NH⁷⁺ at a bond length of 0.2: finding a lower bound with a short, complete proof

An electron moves around two fixed nuclei on the z axis: A, of charge 7, at z = −0.1, and B, of charge 1, at z = 0.1. Its distances are a from A and b from B. E is the ground-state energy. In atomic units, without the constant Coulomb energy between A and B,
  H = −∇²/2 + V, with V = −7/a − 1/b.
A large variational calculation gives a computed E, which guides the searches but is not used in the proofs. The task is to prove a lower bound without a basis set, and to find an upper bound.

Use the prolate spheroidal coordinates λ = 5(a + b) and μ = 5(a − b), and let p = λ² − μ², so that λ ≥ 1, −1 ≤ μ ≤ 1 and V = 60μ/p − 80λ/p. The lowest state is unique and has no nodes, so it is a function of λ and μ. With Δ = ∇²,
  |∇λ|² = 100(λ² − 1)/p, |∇μ|² = 100(1 − μ²)/p, ∇λ·∇μ = 0, Δλ = 200λ/p, Δμ = −200μ/p.

The local energy of φ = exp(−S) is
  W = Hφ/φ = V + ΔS/2 − |∇S|²/2.
For any state ψ of this form, integration by parts gives ⟨ψ|H − W|ψ⟩ = ∫|∇ψ − ψ∇φ/φ|²/2 ≥ 0, so E ≥ inf W (Barta's inequality). Here S must be finite inside the region. It may have cusps, but no kink across a surface, which would add a delta function to W. To be checked by hand, the proof must be short, so allow at most 20 terms in the numerator of W minus a constant, as one fraction in λ and μ. Limits are for ε → 0⁺. Proved bounds are rounded outwards, the window comes from the printed bounds, and its percentage is rounded up.

A beam search adds simple terms to S one at a time, within that limit, with constants sized from the variational calculation. At each step it keeps up to three forms of S, judged by their gap to the computed E and the length of the numerator, and in all it tries about 100. The steps below retrace the start of the winning form, and show in hindsight that all but the last fall short of the final bound. Each new term is compared with others that are picked afterwards, from those that do clearly worse, or from the best few of those that are too long for the search.

Start with S = αλ + βμ, for which
  W = −50α²(λ² − 1)/p − 50β²(1 − μ²)/p + 20(5α − 4)λ/p + 20(3 − 5β)μ/p.
A search over simple configurations finds a few that bound inf W from above.
  At λ = 2, μ = 1 (on the axis, 0.10 from B), W is W₁ = −50α² + 200α/3 − 100β/3 − 100/3.
  At λ = 2, μ = −1 (on the axis, 0.10 from A), W is W₂ = −50α² + 200α/3 + 100β/3 − 220/3.
So inf W ≤ W₁/2 + W₂/2 = −50α² + 200α/3 − 160/3 = −280/9 − 50(3α − 2)²/9. Whatever the coefficients, that is at most −31.1.

Some candidates for a term γf, with all the coefficients optimized (computed):
  f | terms in the numerator | best γ | inf W
  μ² | 7 | −0.034 | −29.4
  ln(5 + λ² − μ²) | 22 | 0.16 | −30.5
  μ/(5 + λ) | 17 | no gain (meaning under about 1% of what is left to gain)
  ln(3 + λ²) | 13 | no gain
  ln(4 − μ) | 11 | 1.0 | −29.2
Another candidate within the limit, 1/(4 − μ), does better at this step. But the winning form has f = ln(4 − μ), for which Δf = (200μ/(4 − μ) − 100(1 − μ²)/(4 − μ)²)/p, so that S = αλ + βμ + γ ln(4 − μ) and
  W = −50α²(λ² − 1)/p + 20(5α − 4)λ/p + 20(3 − 5β)μ/p + 100γμ/(p(4 − μ)) − 50γ(1 − μ²)/(p(4 − μ)²) − 50(1 − μ²)(β − γ/(4 − μ))²/p.
A search over simple configurations finds a few that bound inf W from above.
  At λ = 1, μ = ε − 1 (at A), εW tends to C₁ = 50α + 50β − 10γ − 70, which must not be negative.
  At λ = 1 + ε, μ = 1 (at B), εW tends to C₂ = 50α − 50β + 50γ/3 − 10, which must not be negative.
  At λ = 2, μ = −0.5 (0.15 from A), W is W₁ = −40α² − 10β² + 40βγ/9 − 40γ²/81 + 160α/3 + 40β/3 − 280γ/81 − 152/3.
  At λ = 2, μ = −1 (on the axis, 0.10 from A), W is W₂ = −50α² + 200α/3 + 100β/3 − 20γ/3 − 220/3.
So inf W ≤ 19W₁/20 + W₂/20 + C₁/28 + 89C₂/1260 = −81α²/2 − 19β²/2 + 38βγ/9 − 38γ²/81 + 3737α/63 + 793β/63 − 1586γ/567 − 17327/315, which is concave. Whatever the coefficients, that is at most −29.11.

Some candidates for a term δf, with all the coefficients optimized (computed):
  f | terms in the numerator | best δ | inf W
  ln(1 + λ) | 16 | −0.052 | −28.95
  ln(5 + λ + μ) | 25 | −0.13 | −29.08
  ln(2 − μ) | 17 | 0.069 | −29.18
The winning form has f = ln(1 + λ), for which Δf = 100/(λ² − μ²), so that S = αλ + βμ + γ ln(4 − μ) + δ ln(1 + λ).
The winning form has one more term, μ², which raises inf W to about −28.9086 (computed). But no short proof is found beyond this step, so stop here.
This step's optimum has α ≈ 0.761, β ≈ 0.868, γ ≈ 0.998 and δ ≈ −0.0519. To leave room to round the coefficients, aim for E ≥ −28.955. No short proof of that is found, nor of E ≥ −28.97, so settle for E ≥ −29.

Round the coefficients to fractions one at a time, optimizing the rest again. Repeat with larger denominators, and keep the shortest proof found. With S = 0.761λ + 0.866μ + 0.994 ln(4 − μ) − 0.052 ln(1 + λ),
  p(V + 29) = 29λ² − 80λ + 60μ − 29μ²
  pΔS/2 = 76.1λ − 5.2λ/(1 + λ) + 2.6(λ² − 1)/(1 + λ)² − 86.6μ + 99.4μ/(4 − μ) − 49.7(1 − μ²)/(4 − μ)²
  p|∇S|²/2 = 50(0.761 − 0.052/(1 + λ))²(λ² − 1) + 50(1 − μ²)(0.866 − 0.994/(4 − μ))²
The variables separate, as p(W + 29) = F + G with
  F = −3.9λ + 29λ² − 5.2λ/(1 + λ) + 2.6(λ² − 1)/(1 + λ)² − 50(0.761 − 0.052/(1 + λ))²(λ² − 1)
  G = −26.6μ − 29μ² + 99.4μ/(4 − μ) − 49.7(1 − μ²)/(4 − μ)² − 50(1 − μ²)(0.866 − 0.994/(4 − μ))²
Numerically, F is lowest near λ = 1.00, at 22.500, and G near μ = −0.65, at −22.468. As p > 0, it is enough to prove F ≥ 22.48 and G ≥ −22.48.
Clearing the denominators of F,
  N = 20000(1 + λ)(F − 22.48) = 1081 − 3183λ + 2023λ² + 879λ³
Put λ = 1 + w, with w ≥ 0. Then
  N = 800 + 3500w + 4660w² + 879w³
Clearing the denominators of G,
  M = 5000(4 − μ)²(22.48 + G) = 24675 + 30310μ − 54364μ² − 42510μ³ + 42489μ⁴
Put μ = 2v − 1, with 0 ≤ v ≤ 1. Then
  M = 25000 − 316896v + 1312400v² − 1699728v³ + 679824v⁴ = 6100(2 − 13v + 11v²)² + 4v²(1 − v)(3125 + 14493v) + 8(1 − v³)(75 + 38v) + 600v²
In the final forms, every term is a product of squares and of factors that are nonnegative in the allowed ranges, so W ≥ −29 everywhere, and E ≥ −29.

For an upper bound, try ψ = P exp(−S), with S = αλ and P a polynomial. With the parameters optimized (computed), a constant polynomial gives −24.8102. Add up to three more terms, one at a time, for as long as each closes at least 5% of the gap to the computed E and leaves the working short.
For the first of them, 10 candidates are tried. The best, and a few of those that do clearly worse, would give:
  λ: −24.8151
  λμ²: −24.8535
  μ⁴: −24.8540
  μ: −28.5218
Keep μ.
The other nine are tried for the next term, and are listed in the same way:
  λ²: −28.5222
  μ⁴: −28.8093
  λμ²: −28.8094
  μ²: −28.8919
Keep μ².
The other eight are tried for the next term, and are listed in the same way:
  μ⁴: −28.8919
  λ: −28.8919
  μ³: −28.9026
Keep μ³.

Take S = 32λ/43 and P = 95 − 59μ + 22μ² − 5μ³. By the variational principle E ≤ ⟨WP² + |∇P|²/2⟩/⟨P²⟩, where ⟨X⟩ is the mean of X with weight exp(−2S). Here
  W = V + ΔS/2 − |∇S|²/2 = 20(2560 − 516λ + 5547μ − 2560λ²)/(1849p)
  P² = 9025 − 11210μ + 7661μ² − 3546μ³ + 1074μ⁴ − 220μ⁵ + 25μ⁶
  |∇P|²/2 = 50(3481 − 5192μ + 225μ² + 3872μ³ − 3481μ⁴ + 1320μ⁵ − 225μ⁶)/p
The volume element is proportional to λ² − μ², with μ from −1 to 1 and λ from 1 to ∞. Every integrand is then a polynomial times exp(−kλ), and the integrals Aₙ of λⁿ exp(−kλ) obey Aₙ = A₀ + nAₙ₋₁/k.
With the exact means, ⟨P²⟩ ≈ 11534.65 and ⟨WP² + |∇P|²/2⟩ ≈ −333381.5, which proves E ≤ −28.9026.

Together, −29 ≤ E ≤ −28.9026, a window of 0.0974. The continuum starts at 0, so the state is bound, and the window is at most 0.34% of its binding energy.